Moment hierarchy for the spin-1 Heisenberg model on the J₁–J₂ kagome lattice, J = (−1, 1)

Spins 1 sit on the infinite J₁–J₂ kagome lattice. Its 2D cell has three sites (A1 to A3), and A2(1,−1) is A2 shifted by (1,−1) cells. Each cell's twelve bonds form two symmetry classes:
class 1, J₁ = −1: A1–A2, A1–A2(1,−1), A1–A3, A1–A3(0,−1), A2–A3, A2–A3(−1,0) (first neighbours, making a connected net)
class 2, J₂ = 1: A1–A2(1,0), A1–A2(0,−1), A1–A3(−1,0), A1–A3(1,−1), A2–A3(0,−1), A2–A3(−1,1) (second neighbours, making separate nets)
H = Σ J Sᵢ·Sⱼ counts each bond once, with ħ = 1. Bound the ground-state energy per site, e.

Bounds and proved ranges are rounded outwards (lower ends down, upper ends up), and a tiny safety margin can shift even round values. Gaps and percentages come from the printed numbers.

Let c₁, c₂ be the means of ⟨S·S⟩ over each class. Then e = −2c₁ + 2c₂. Adding angular momenta shows −c₁ ≥ −1 on a bond and 3c₂ ≥ −3 on a triangle (A1, A2(1,0), A3(1,−1)). Multiplying by 2 and 2/3 and summing gives e ≥ −4.0000.

Any state bounds e from above. These repeat a unit along the given cell vectors, perhaps with commuting or disjoint gates on top, so that interval arithmetic can evaluate them on the infinite lattice.
optimized unit | repeated by | e ≤
twelve unentangled spins | (2,0) (0,2) | −2 + 10⁻⁶
twelve spins with 48 commuting gates exp(−iθSᶻSᶻ), one a bond, in local axes | (2,0) (0,2) | −2.1291
two 10-site and one 4-site cluster | (2,0) (2,−4) | −2.0904
one 9-site and one 3-site cluster joined by three 3-site gates | (2,0) (0,2) | −2.1455

The matrix ⟨P†Q⟩ over any list of operators is positive semidefinite in every state. A ground state averaged over symmetries keeps its energy, so entries can be equated under translations and 12 point operations, and many vanish or coincide by spin symmetries and time reversal. Optimizing over the remaining entries, or moments, is a semidefinite program, whose dual certificate is verified in interval arithmetic. The list is centred on A1, with 1 included, and reach is the sum of an operator's sites' distances from the centre, in bonds. For example, with A1, A2, A2(1,0) as sites 0 to 2, the matrix's real part, summed over components, includes
P \ Q | S₀ | S₁ | S₂ | iS₀×S₁ | iS₀×S₂
S₀ | 2 | c₁ | c₂ | −c₁ | −c₂
S₁ | c₁ | 2 | ⟨S₁·S₂⟩ | c₁ | 0
S₂ | c₂ | ⟨S₁·S₂⟩ | 2 | 0 | c₂
iS₀×S₁ | −c₁ | c₁ | 0 | 4 − c₁ − ⟨(S₀·S₁)²⟩ | 2⟨S₁·S₂⟩ − Re⟨(S₀·S₁)(S₀·S₂)⟩
iS₀×S₂ | −c₂ | 0 | c₂ | 2⟨S₁·S₂⟩ − Re⟨(S₀·S₁)(S₀·S₂)⟩ | 4 − c₂ − ⟨(S₀·S₂)²⟩

rung | operators added (how many) | moments | e ≥ | relative gap to −2.1455 | uncertified c₁, c₂ | seconds
1 | Sᵢ to reach 1 (9) | 7 | −4.0001 | 86% | 1.00, −1.00 | <0.1
2 | Sᵢ to reach 2 (31) | 24 | −4.0001 | 86% | 1.00, −1.00 | <0.1
3 | Sᵢ·Sⱼ on bonds to reach 3 (54) | 144 | −4.0001 | 86% | 1.00, −1.00 | <0.1
4 | Sᵢ×Sⱼ on bonds to reach 3 (54) | 347 | −2.4684 | 15% | 0.53, −0.71 | 0.2
5 | rank-2 SᵢSⱼ on bonds to reach 3 (54) | 347 | −2.4683 | 15% | 0.53, −0.71 | 0.3
6 | products of spins two steps apart to reach 2 (120) | 1033 | −2.4071 | 12% | 0.51, −0.69 | 1
7 | three-spin products to reach 2 (112) | 1278 | −2.3459 | 9.3% | 0.49, −0.68 | 3
8 | Sᵢ to reach 5 (179); Sᵢ·Sⱼ on bonds to reach 6 (220); Sᵢ×Sⱼ on bonds to reach 4 (90); rank-2 SᵢSⱼ on bonds to reach 4 (90); products of spins two steps apart to reach 3 (336) | 6480 | −2.3082 | 7.6% | 0.48, −0.67 | 92
Rank 2 is the symmetric traceless part of the tensor product, and pairs two steps apart get all three products. Three-spin products live on connected triples, as Sᵢ(Sⱼ·Sₖ) and Sᵢ·(Sⱼ×Sₖ).

Starting from rung 7's −2.3459, each group of operators is either dropped or extended by one shell, and the extensions' gains were used to choose rung 8:
operators | e ≥ if dropped | next reach (how many) | moments | e ≥ if extended
Sᵢ | −2.4143 | 3 (67) | 1676 | −2.3308
Sᵢ·Sⱼ on bonds | −2.3725 | 4 (90) | 1494 | −2.3447
Sᵢ×Sⱼ on bonds | −2.4622 | 4 (90) | 1709 | −2.3407
rank-2 SᵢSⱼ on bonds | −2.3459 | 4 (90) | 1925 | −2.3459
products of spins two steps apart | −2.3894 | 3 (336) | 2642 | −2.3293
three-spin products | −2.4071 | not run | – | –
Dropping Sᵢ×Sⱼ on bonds costs most, 0.1163 or 58% of that rung's gap. Of the extensions that were run, that of products of spins two steps apart gains most, 0.0166 or 8.3% of that rung's gap.

Rung 8 raises the −4.0000 worked out above to −2.3082, with a separate certificate that isn't printed. So −2.3082 ≤ e ≤ −2.1455, which is 0.1455 to 0.3082 below the unentangled state's −2. Diagonalizing 12 sites with periods (2,0) (0,2) gives an uncertified −2.3249, which the lower bound rules out for the infinite lattice. Minimizing and maximizing a mean under rung 7 and e ≤ −2.1455 bounds it too.
symmetry-averaged mean | rung 8, uncertified | best trial state | proved range
c₁ | 0.480 | 0.461 | 0.320 to 0.566
c₂ | −0.674 | −0.612 | −0.753 to −0.507
S·S on A1–A1(1,0) (2 steps) | −1.030 | not run | −1.365 to −0.566
S·S on A1–A1(0,1) (2 steps) | −0.034 | not run | −0.433 to 0.205
S·S on A1–A1(1,−2) (3 steps) | −0.895 | not run | −1.545 to 0.852
S·S on A1–A2(2,0) (3 steps) | 0.484 | not run | 0.009 to 0.757
S·S on A1–A3(0,2) (4 steps) | 0.401 | not run | not run

At other values of the spin S, rung 7 and a state with commuting gates, its repeating unit and angles chosen afresh for each row, give these bounds, beside the rung's uncertified means, all divided by S²:
S | e/S² ≥ | e/S² ≤ | relative gap | c₁ | c₂ | S·S on A1–A1(1,0)
1/2 | −2.6652 | −2.2674 | 18% | 0.47 | −0.86 | −1.19
3/2 | −2.2228 | −2.0791 | 6.9% | 0.49 | −0.62 | −1.07
2 | −2.1630 | −2.0635 | 4.8% | 0.50 | −0.59 | −1.05
5/2 | −2.1278 | −2.0469 | 4.0% | 0.50 | −0.57 | −1.04
3 | −2.1048 | −2.0390 | 3.2% | 0.50 | −0.55 | −1.03